Sum-rule bounds on the polarizability of HSiSi⁻

HSiSi⁻ is linear, in the order H–Si–Si′ along z. It has Si–H = 1.52 Å and Si–Si′ = 2.08 Å. Ĥ is the Coulomb Hamiltonian of 8 electrons (22 more are frozen) in 8 orbitals: 8σ² 9σ² 3π⁴ of Hartree–Fock (RHF) in aug-cc-pVDZ, and the 4 virtual combinations spanning their coupled response to an electric field along z. Its rounded integrals define a finite-basis problem, not the continuum one. Energies are in Eh, with totals counted from E(RHF) = −578.363 Eh. The Fock levels are 8σ −0.376 (35% on H), 9σ −0.165 (68% on Si′), 3π −0.076 (56% on Si), v₁ 0.190, v₂ 0.231 and v₃ 0.358. Percentages are uncertified weights of orbitals on atoms and, below, of vectors in excitations i → a of the RHF determinant (only the largest are listed).

ψ is the lowest of 492 ¹A₁ states (in C₂v). An excited state n, at ω above it, has strength s = |⟨n|Z|ψ⟩|², where Z sums the electrons' coordinates. Bound α_zz = 2Σs/ω in atomic units, from the sums m_k = Σsωᵏ, which are expectation values in ψ, and a sharp floor under ω. Bounds are rounded outwards. Widths are taken from the printed bounds; other table entries, intermediate steps and diagnostics use unrounded values.

Z takes ψ into 491 excited ¹A₁ states, as 54% 3π → v₁ and 34% 9σ → v₂. The lowest (98% 3π → v₁) has ω ≥ Δ = 0.112. Both ψ and Δ come from an untimed diagonalization, and are then verified. The sums are m₀ = 17.1800, m₁ = 3.90656, m₂ = 1.00156 and m₃ = 0.315283. Putting every ω at Δ gives Unsöld's α_zz ≤ 2m₀/Δ = 34.360/0.112 ≈ 307. The mean is a₁ = m₁/m₀ = 0.22739, so by convexity α_zz ≥ 34.360/0.22739 ≈ 151. With the variance b₁² = m₂/m₀ − a₁² ≈ 0.006592, the worst case is a 2×2 matrix with elements a₁, b₁ and a* that has one level at Δ. That needs a* = 0.112 + 0.006592/(0.22739 − 0.112) ≈ 0.1691, so α_zz ≤ 34.360/(0.22739 − 0.006592/0.1691) ≈ 183. From m₃ the true element is a₂ ≈ 0.5456, and 34.360/(0.22739 − 0.006592/0.5456) ≈ 159.5 is a lower bound again. In general the sums through m_2k fix k Lanczos steps, and α_zz = 2m₀/(a₁ − b₁²/(a₂ − b₂²/…)). As the derivatives of 1/ω alternate in sign, this is too low when cut off after a_k (Gauss), and too high when closed by the a* that puts a pole at Δ (Radau):
k | a_k | b_k | a* | α_zz ≥ | ≤ | width/middle
1 | 0.2274 | 0.08119 | 0.1691 | 151 | 183 | 19%
2 | 0.5456 | 0.3027 | 0.3553 | 159.5 | 168.1 | 5.3%
3 | 0.9808 | 0.4432 | 0.4261 | 161.4 | 164.0 | 1.6%
4 | 1.000 | 0.5268 | 0.5954 | 162.06 | 163.04 | 0.60%
5 | 1.152 | 0.5234 | 0.6043 | 162.34 | 162.74 | 0.25%
6 | 1.304 | 0.6162 | 0.6543 | 162.44 | 162.61 | 0.10%
7 | 1.567 | 0.6908 | 0.6348 | 162.484 | 162.548 | 0.039%
8 | 1.838 | 0.6894 | 0.5069 | 162.494 | 162.514 | 0.012%

The 8 steps take 2 ms. At k = 2, Gauss puts the rounded strengths 16.24 at 0.208 and 0.94 at 0.565, and Radau 2.80 at 0.112, 14.14 at 0.241 and 0.24 at 0.776. The uncertified spectrum's main lines are 4.60 at 0.162 (86% 3π → v₁), 10.8 at 0.223 (84% 9σ → v₂) and 0.543 at 0.411 (44% 8σ → v₂). Radau's pole at Δ gives 30% of its bound, but that level is dark. The upper side has 66% of the unrounded slack. The oscillator strengths sum to 2m₁ = 7.81, against 8 active electrons.

For comparison, coupled Hartree–Fock with all electrons and all of aug-cc-pVDZ gives α_zz = 164 (uncertified). At a frequency ν < 0.112, 2/ω becomes 1/(ω − ν) + 1/(ω + ν). At k = 8, the ν² coefficient of α_zz lies in [4162, 4181], and α_zz(ν) in:
ν | k = 1 | k = 2 | k = 8
0.034 | [154, 194] | [163, 176] | [167.474, 167.522]
0.067 | [165, 244] | [177, 206] | [184.02, 184.33]
0.1 | [187, 594] | [206, 389] | [222.0, 228.1]

Changing Si–Si′ from 2.08 Å, with new orbitals:
Si–Si′ | Δ | m₀ | a₁ | b₁ | α_zz at k = 1 | at k = 8
1.80 Å | 0.135 | 15.52 | 0.2348 | 0.0799 | [132, 154] | [140.491, 140.495]
2.40 Å | 0.094 | 18.90 | 0.2151 | 0.0849 | [175, 225] | [194.375, 194.400]

So α_zz rises at each step from 1.80 Å to 2.40 Å.